The ground-state spin of Cr₆Mn₃ as a 9-site fragment of the triangular lattice

Sites 1, 2, 3, 6, 7, 8 are Cr³⁺ (s = 3/2); sites 4, 5, 9 are Mn²⁺ (s = 5/2). H = Σ J Sᵢ·Sⱼ over 12 bonds (model values, cm⁻¹):
J = 16 on 3–6
J = 12 on 1–2, 1–4, 2–4, 4–7, 4–8, 7–8
J = 8 on 2–5, 5–6, 5–8, 6–9
J = 1 on 4–5
Without diagonalizing, which total spin from 1/2 to 33/2 has the least energy E(S)? M is the total Sᶻ.

Bounds are rounded outwards (lower ones down, upper ones up) unless marked “about”. Differences and the percentage come from the printed bounds.

Lieb–Mattis fails on the loop 1–2–4–1, with its 3 antiferromagnetic bonds. A best collinear state turns 3, 4, 5, 9 down and frustrates 1–2, 4–5, 7–8, for an energy −396.25 + 2×60.25 = −275.75 and |M| = 3/2.

S(A) sums the spins on the sites A, and a ⊗ b → c gives the sizes of two spins and of their sum. In a coupled state Sᵢ acts as gᵢS(A) (projection theorem), with g = 1 at first. Joining A to B adds the energy K times the product S(A)·S(B), where K = Σ J gᵢgⱼ over the bonds between them:
  Align S(1,2,7,8) to 6: g = 1/4, inner bonds 2×12×2.25 = 54.
  Align S(3,5,9) to 13/2: g = 3/13 for s = 3/2 and 5/13 for s = 5/2.
  S(1,2,7,8) with S₄, 6 ⊗ 5/2 → 7/2: product (15.75 − 42 − 8.75)/2 = −17.5, K = 4×12×(1/4) = 12, energy −210; g scales by (42 − 17.5)/15.75 = 14/9 and −5/9.
  S(1,2,4,7,8) with S₆, 7/2 ⊗ 3/2 → 5: product (30 − 15.75 − 3.75)/2 = 5.25, K = 0, energy 0; g scales by (15.75 + 5.25)/30 = 7/10 and 3/10.
  S(1,2,4,6,7,8) with S(3,5,9), 5 ⊗ 13/2 → 3/2: product (3.75 − 30 − 48.75)/2 = −37.5, K = 2×8×(49/180)×(5/13) + 1×(−7/18)×(5/13) + 16×(3/13)×(3/10) + 2×8×(3/10)×(5/13) = 1747/390, energy −8735/52.
So min E ≤ 54 − 210 − 8735/52 = −16847/52, with S = 3/2. A matrix-product state certifies E(7/2) ≤ −338.39. Any sector with a lower bound above that is out.

Split H − 37.25M into solvable pieces, whose minima add up to a lower bound. M′ is a piece's own M:
  2.2 S₂·S₅ − 5M′ is least at 3/2 ⊗ 5/2 → 2: 2.2×(−3.25) − 5×2 = −17.15; likewise S₅·S₈
  0.5 S₂·S(1,5) − 2.25M′ is least at 3/2 ⊗ 4 → 7/2: 0.5×(−4) − 2.25×(7/2) = −9.875; likewise S₈·S(5,7)
  0.5 S₄·S(1,7) − 1.25M′ is least at 5/2 ⊗ 3 → 3/2: 0.5×(−8.5) − 1.25×(3/2) = −6.125
  4.8 S₅·S(2,8) − 12M′ is least at 5/2 ⊗ 3 → 3/2: 4.8×(−8.5) − 12×(3/2) = −58.8
  8 S₆·S(3,5) − 9.25M′ is least at 3/2 ⊗ 4 → 5/2: 8×(−7.5) − 9.25×(5/2) = −83.125
  8 S₆·S(3,9) − 28M′ is least at 3/2 ⊗ 4 → 5/2: 8×(−7.5) − 28×(5/2) = −130
  5.75 S(1,2,4)² − 17.25M′ is least at spin 1/2: 5.75×0.75 − 17.25×(1/2) = −4.3125; likewise S(4,7,8)²
  0.25 S(2,4,5)² − 0.75M′ is least at spin 1/2: 0.25×0.75 − 0.75×(1/2) = −0.1875; likewise S(4,5,8)²
Bonds in several pieces get their full J: 11.5 + 0.5 = 12 on 1–2, 1–4, 2–4; 4.8 + 2.2 + 2×0.5 = 8 on 2–5; 2×8 = 16 on 3–6; 2×0.5 = 1 on 4–5 (and bonds equivalent by symmetry). The pieces' fields total 17.25 + 2.25 + 1.25 = 20.75 on 1, 7; 17.25 + 12 + 5 + 2.25 + 0.75 = 37.25 on 2, 8; 28 + 9.25 = 37.25 on 3, 6; 2×17.25 + 1.25 + 2×0.75 = 37.25 on 4; 12 + 9.25 + 2×5 + 2×2.25 + 2×0.75 = 37.25 on 5; 28 on 9. The field missing on single spins costs at most 2×16.5×(3/2) + 9.25×(5/2) = 72.625. Subtract the squares' s(s+1) terms, 197.5. The sum is −2×17.15 − 2×9.875 − 6.125 − 58.8 − 83.125 − 130 − 2×4.3125 − 2×0.1875 − 72.625 − 197.5 = −611.225, so at M = S, E(S) ≥ −611.225 + 37.25S. That reaches −338.39 at S ≈ 7.32, and excludes S ≥ 15/2.

A moment bound minimizes ⟨H⟩ requiring only ⟨O†O⟩ ≥ 0 for spin polynomials O of a given degree (at degree 3, scalars and vectors on connected sites), and that S² acts as S(S+1) in the moments used. Optimality adds two facts about a sector's lowest state: ⟨[H, Sᵢ·Sⱼ×Sₖ]⟩ = 0, and ⟨[O, [H, O]]⟩ ≥ 0 for O = Σ c Sᵢ·Sⱼ. Certified bounds on E(S) (costs are for S = 7/2), with a dash where one wasn't run:
S | multiplets | degree 1 (24 moments, <0.1 s) ≥ | degree 2 (402, 0.2 s) ≥ | + optimality (402, 0.5 s) ≥ | + degree 3 (1308, 2 s) ≥ | trial ≤
1/2 | 4665 | −414.38 | −321.21 | – | – | –
3/2 | 8616 | −424.95 | −335.90 | – | – | −323.98
5/2 | 11,310 | −429.34 | −340.25 | −339.80 | −337.47 | −336.79
7/2 | 12,488 | −431.75 | −342.40 | −341.76 | −338.99 | −338.39
9/2 | 12,211 | −431.44 | −340.79 | −340.17 | −337.39 | −336.99
11/2 | 10,800 | −426.23 | −331.22 | – | – | –
13/2 | 8720 | −413.04 | −311.28 | – | – | –
The spins not listed are already excluded.

Degree 1 removes none; degree 2 removes S = 1/2, 3/2, 11/2 and 13/2; optimality removes none; degree 3 removes S = 5/2 and 9/2. E(7/2) is enclosed to 0.6 cm⁻¹ (0.18% of 338.39). So the ground state has S = 7/2, and not the collinear 3/2. The lowest level of another spin lies between −337.47 + 338.39 = 0.92 and −336.99 + 338.99 = 2 cm⁻¹ higher. In H − hM, no higher spin crosses before h = −337.39 + 338.39 = 1 cm⁻¹, about 1.1 T at g = 2 (0.9337 cm⁻¹ per tesla).

Uncertified mean ⟨Sᶻᵢ⟩ at M = S = 7/2 in the last relaxation (trial state in brackets): 0.37 (0.38) on {1,7}, −0.91 (−0.91) on {2,8}, 1.19 (1.19) on {3}, 0.50 (0.49) on {4}, 1.75 (1.75) on {5}, −1.05 (−1.04) on {6}, 2.20 (2.19) on {9}. Over all sites they add up to M, apart from rounding.